Three protons and three neutrons in the 0d5/2 shell with a Gaussian force: bounds on the lowest I = 5, T = 0 level

Three protons and three neutrons occupy one j = 5/2 orbit, a finite basis of 12 states, as in the simplest model of ²²Na on a ¹⁶O core. In MeV,
H = −2 n₀ − 1.27 n₁ − 0.68 n₂ − 0.67 n₃ − 0.35 n₄ − 1.1 n₅,
where n_J counts the pairs of angular momentum J = 0, …, 5 (isospin 1 for even J, 0 for odd). The pair energies come, scaled and rounded, from an attraction ∝ exp(−r²/μ²) that is the same in all partial waves, with μ = 0.5 in units of the oscillator length. Bound E, the lowest of the three levels with total spin I = 5 and isospin T = 0.

Bounds are rounded outwards (lower ones down, upper ones up), and the certificate's collected terms down. Gaps and percentages come from the printed numbers.

⟨H⟩ depends only on the mean n_J ≥ 0, so minimizing it under any conditions that every state obeys bounds E from below. There are 6·5/2 = 15 pairs, so E ≥ 15·(−2) = −30. Written as a sum over pairs, T² fixes Y = n₀ + n₂ + n₄ at T(T + 1)/2 + 3·6·4/8 = 9. Likewise I² fixes X = 2 n₁ + 6 n₂ + 12 n₃ + 20 n₄ + 30 n₅ at I(I + 1) + 6·4·j(j + 1) = 30 + 210 = 240. These sum rules give −19.65, at n₀ = 6, n₄ = 3 and n₅ = 6.

The square of the rank-k multipole operator (k = 2, …, 5) can't be negative. Recoupled into pairs, it is G_k = 6 + 2 Σ R_k(J) n_J ≥ 0, with R_k(J) = −6(−1)^J{5/2 5/2 J; 5/2 5/2 k} (a 6j symbol). The isovector one (k ≥ 1) is G′_k = 18 + 2 (Σ_(J even) − 3 Σ_(J odd)) R_k(J) n_J ≥ 0. The SO(5) quasi-spin Casimir gives n₀ = [(6 − v)(12 − v)/4 + t(t + 1)]/6 at seniority v and reduced isospin t. State counting allows (v, t) = (2, 0), (4, 1) and (6, 0), with n₀ = 5/3, 1 and 0, so n₀ ≤ 5/3.

Of these 10 inequalities the minimum violates five. Each step imposes the violated one that raises the bound most. Only the closest runners-up are named, and bounds come from the unrounded minima.
1. Imposing n₀ ≤ 5/3 gives E ≥ −14.55, at n₀ = 5/3, n₂ = 130/21, n₄ = 8/7 and n₅ = 6. In its place, G′₁ (which was −19) would give −16.50, G₅ (which was −6.1) would give −16.51 and G₃ (which was −7.3) would give −17.25.
2. G′₁ = 18 − (70 n₀ − 186 n₁ + 46 n₂ − 66 n₃ − 10 n₄ + 150 n₅)/35 is −132/7 there. Imposing G′₁ ≥ 0 gives E ≥ −13.83, at n₀ = 5/3, n₁ ≈ 1.473, n₂ ≈ 3.244, n₄ = 229/56 and n₅ ≈ 4.527. In its place, G₅ (which was −1.8) would give −14.23.
Now all 10 hold. For a certificate, subtract the conditions with rounded multipliers, collect terms, and give all 15 pairs the lowest coefficient:
H ≥ H − 1.18 (5/3 − n₀) − 0.0383 G′₁ − 0.767 (Y − 9) − 0.0192 (X − 240)
≥ 8.8549 − 1.5104 n₀ − 1.5120 n₁ − 1.5119 n₂ − 0.9727 n₃ − 1.5120 n₄ − 1.5119 n₅
≥ 8.8549 − 15·1.5120 ≥ −13.83.
Leaving out one group at a time, the linear program falls to −14.42 without seniority and to −14.23 without the G′_k, and can spare the even-rank G_k or the odd-rank G_k.

Trial states in this sector bound E from above. One of greatest G₂, with n_J ≈ 1.42, 0.99, 2.98, 1.23, 4.60, 3.78, gives E ≤ −12.72. The best I = 5, T = 0 vector in 16 determinants (7 ms), with n_J ≈ 1.59, 0.83, 2.77, 1.45, 4.64, 3.72, gives E ≤ −12.80. The best vector's excess of 1.03 MeV over −13.83 comes from the certificate's terms (multiplier times value in the unrounded state), led by 0.5393·1.45 for n₃ (76%), 0.0383·3.73 for G′₁ (14%) and 1.18·0.0782 for (5/3 − n₀) (9%). The other 1% is rounding and smaller terms.

For O of the form a†a†a† (T1) or a†a†a (T2), the three-body terms of O†O + OO† ≥ 0 cancel, which leaves 25 matrix conditions on the n_J, of size ≤ 6. Step 2 violates twelve, above all T2 at rank 3/2 and isospin 3/2. That one implies 42 n₀ + 36 n₁ + 18 n₂ + 135 n₃ + 42 n₄ − 122 n₅ ≥ 0, where step 2 has −199, and this cut alone gives −13.26. With all 25, a minimum (uncertified) has n_J ≈ 1.67, 1.05, 2.70, 1.07, 4.63, 3.87.
conditions | E ≥ | gap | time
sum rules | −19.65 | 385% | <1 ms
linear program | −13.83 | 58% | <1 ms
+ T1 | −13.34 | 30% | 10 ms
+ T2 | −13.12 | 18% | 30 ms
Gaps to the upper bound are shares of the 1.78 MeV of binding below −11.02, the mean energy of all T = 0 states. So −13.12 ≤ E ≤ −12.80 MeV, with the lower bound from the T2 row, whose own certificate isn't printed.

Nearby spins have these numbers of levels, two lower bounds and upper bound.
I | levels | linear program | + T1, T2 | E ≤
1 | 3 | −14.36 | −13.43 | −12.86
2 | 1 | −13.50 | −12.80 | −11.65
3 | 5 | −14.17 | −13.44 | −12.85
4 | 2 | −13.23 | −12.52 | −12.31
5 | 3 | −13.83 | −13.12 | −12.80
6 | 2 | −12.81 | −12.08 | −11.00
7 | 2 | −12.54 | −11.74 | −11.67
9 | 1 | −10.46 | −9.82 | −9.81
The lowest T = 0 level lies at or below −12.86. Run on all 8 possible spins, the linear program leaves I ≤ 5 for it, the least bound among the rest being −12.81 at I = 6. Adding T1 and T2 leaves I = 1, 3 or 5, the least bound among the rest being −12.80 at I = 2.